Which solvable potential comes closest to a hollow Gaussian well in five dimensions?

In the continuum in five dimensions, H = −∇² + V(r) (ħ = 1, mass ½), with V(r) = −60r²e^(−r²). With n radial nodes, bound the levels (n = 0, ℓ = 0), (n = 0, ℓ = 1), (n = 1, ℓ = 0) and (n = 0, ℓ = 2) by pointwise comparison with solvable potentials. Errors, in brackets, are relative to the binding energy.

Bounds are rounded outwards (lower ones down, upper ones up). Errors and the gap come from the printed numbers.

Let U be V plus the centrifugal term. If U − W ≥ c everywhere, min–max puts each level above c plus W's level, and U − W ≤ c puts it below. Each c is proved in interval arithmetic, for rounded parameters. Only some of the forms tried are listed. On each side the last is the best, leaving aside any that barely improves on a simpler one. Errors are measured from the middle of the node count's interval.

For n = 0, ℓ = 0, U = −60r²e^(−r²) + 2/r², and a validated node count gives −13.785 < E < −13.784.
- The Coulomb form, W = s(s − 1)/r² − b/r, has the level −b²/(2n + 2s)². With s = 2 and b = 7.4: W = 2/r² − 7.4/r and U − W ≥ −14.95, tightest at r ≈ 1.1. Adding −(7.4/4)² ≈ −3.42 gives E ≥ −18.4 (33%).
- The Morse form, W = α²b²(e^(−2α(r − s)) − 2e^(−α(r − s))), has the level −α²(b − n − ½)² if b > n + ½, on the whole line, which only lowers it. With α = 1.3, s = 0.959 and b = 3.49: W = 20.584369[e^(−2.6(r − 0.959)) − 2e^(−1.3(r − 0.959))] and U − W ≥ −0.05, tightest at r ≈ 0.31, 1.1 and ∞. Adding −(1.3·2.99)² ≈ −15.11 gives E ≥ −15.2 (10%).
- From below, the search found no gain from moving s away from 2 in the Coulomb form.
- Kratzer, with s = 9.02 and b = 142: W = 72.3404/r² − 142/r and U − W ≤ 49.61, tightest at r ≈ 0.98 and 1.8. Adding −(142/18.04)² ≈ −61.96 gives E ≤ −12.3 (11%).
- The pseudoharmonic form, W = s(s − 1)/r² + b²r², has the level b(4n + 2s + 1). With s = 3.96 and b = 3.24: W = 11.7216/r² + 10.4976r² and U − W ≤ −42.087, tightest at r ≈ 0.85 and 1.4. Adding 3.24·8.92 ≈ 28.901 gives E ≤ −13.18 (4.4%).
The gap is 15%. This is how far the two best curves lie from U:
r | 0.56 | 0.83 | 1.1 | 1.4 | 1.8
probability inside r | 2% | 15% | 48% | 83% | 98%
Morse, below | 3.75 | 2.10 | 0.06 | 1.17 | 4.54
pseudoharmonic, above | 5.96 | 0.01 | 0.30 | 0.01 | 2.54

For n = 0, ℓ = 1, U = −60r²e^(−r²) + 6/r², and a validated node count gives −10.203 < E < −10.202.
- Coulomb, with s = 3 and b = 15.7: W = 6/r² − 15.7/r and U − W ≥ −7.5, tightest at r ≈ 1.1. Adding −(15.7/6)² ≈ −6.85 gives E ≥ −14.4 (41%).
- Morse, with α = 1.5, s = 1.05 and b = 2.74: W = 16.8921[e^(−3(r − 1.05)) − 2e^(−1.5(r − 1.05))] and U − W ≥ −0.1, tightest at r ≈ 1.2 and ∞. Adding −(1.5·2.24)² ≈ −11.29 gives E ≥ −11.4 (12%).
- Pseudoharmonic, with s = 4.51 and b = 3.25: W = 15.8301/r² + 10.5625r² and U − W ≤ −42.28, tightest at r ≈ 0.86 and 1.4. Adding 3.25·10.02 ≈ 32.565 gives E ≤ −9.71 (4.8%).
- The Pöschl–Teller form, W = α²s(s − 1)/sinh²(αr) − α²b(b + 1) sech²(αr), has the level −α²(b − s − 2n)² if b > s + 2n. With α = 0.43, s = 4.92 and b = 22.2: W = 3.56605536/sinh²(0.43r) − 95.230896 sech²(0.43r) and U − W ≤ 45.438, tightest at r ≈ 0.93 and 1.5. Adding −(0.43·17.28)² ≈ −55.211 gives E ≤ −9.77 (4.2%).

For n = 1, ℓ = 0, U = −60r²e^(−r²) + 2/r², and a validated node count gives −3.055 < E < −3.054.
- Morse, with α = 1.5, s = 0.859 and b = 3.19: W = 22.896225[e^(−3(r − 0.859)) − 2e^(−1.5(r − 0.859))] and U − W ≥ −0.002, tightest at r ≈ 0.27, 1.3 and ∞. Adding −(1.5·1.69)² ≈ −6.426 gives E ≥ −6.43 (111%).
- Pseudoharmonic, with s = 3.2 and b = 2.63: W = 7.04/r² + 6.9169r² and U − W ≤ −31.37, tightest at r ≈ 0.64 and 1.7. Adding 2.63·11.4 ≈ 29.982 gives E ≤ −1.38 (55%).
- Pöschl–Teller, with α = 0.55, s = 3.81 and b = 13.3: W = 3.23859525/sinh²(0.55r) − 57.532475 sech²(0.55r) and U − W ≤ 15.169, tightest at r ≈ 0.73 and 1.9. Adding −(0.55·7.49)² ≈ −16.970 gives E ≤ −1.80 (41%).

For n = 0, ℓ = 2, U = −60r²e^(−r²) + 12/r², and a validated node count gives −5.862 < E < −5.861.
- Coulomb, with s = 4 and b = 24.6: W = 12/r² − 24.6/r and U − W ≥ 0, tightest at r ≈ 1.2 and ∞. Adding −(24.6/8)² ≈ −9.456 gives E ≥ −9.46 (61%).
- Pöschl–Teller, with α = 0.68, s = 4 and b = 8.15: W = 5.5488/sinh²(0.68r) − 34.482324 sech²(0.68r) and U − W ≥ −0.029, tightest at r ≈ 1.2 and ∞. Adding −(0.68·4.15)² ≈ −7.964 gives E ≥ −8.00 (36%).
- Morse, with α = 1.7, s = 1.14 and b = 2.06: W = 12.264004[e^(−3.4(r − 1.14)) − 2e^(−1.7(r − 1.14))] and U − W ≥ −0.068, tightest at r ≈ 1.3 and ∞. Adding −(1.7·1.56)² ≈ −7.033 gives E ≥ −7.11 (21%).
- Pseudoharmonic, with s = 5.18 and b = 3.23: W = 21.6524/r² + 10.4329r² and U − W ≤ −41.93, tightest at r ≈ 0.85 and 1.4. Adding 3.23·11.36 ≈ 36.693 gives E ≤ −5.23 (11%).
- Kratzer, with s = 10.1 and b = 157: W = 91.91/r² − 157/r and U − W ≤ 55.079, tightest at r ≈ 1.0 and 1.7. Adding −(157/20.2)² ≈ −60.408 gives E ≤ −5.32 (9.2%).
- Pöschl–Teller, with α = 0.63, s = 6.17 and b = 13.7: W = 12.66067341/sinh²(0.63r) − 79.931691 sech²(0.63r) and U − W ≤ 17, tightest at r ≈ 1.0 and 1.6. Adding −(0.63·7.53)² ≈ −22.505 gives E ≤ −5.50 (6.2%).

By these comparisons, the step from (n = 0, ℓ = 2) up to (n = 1, ℓ = 0) is between −1.0 and 5.4, which leaves their order open.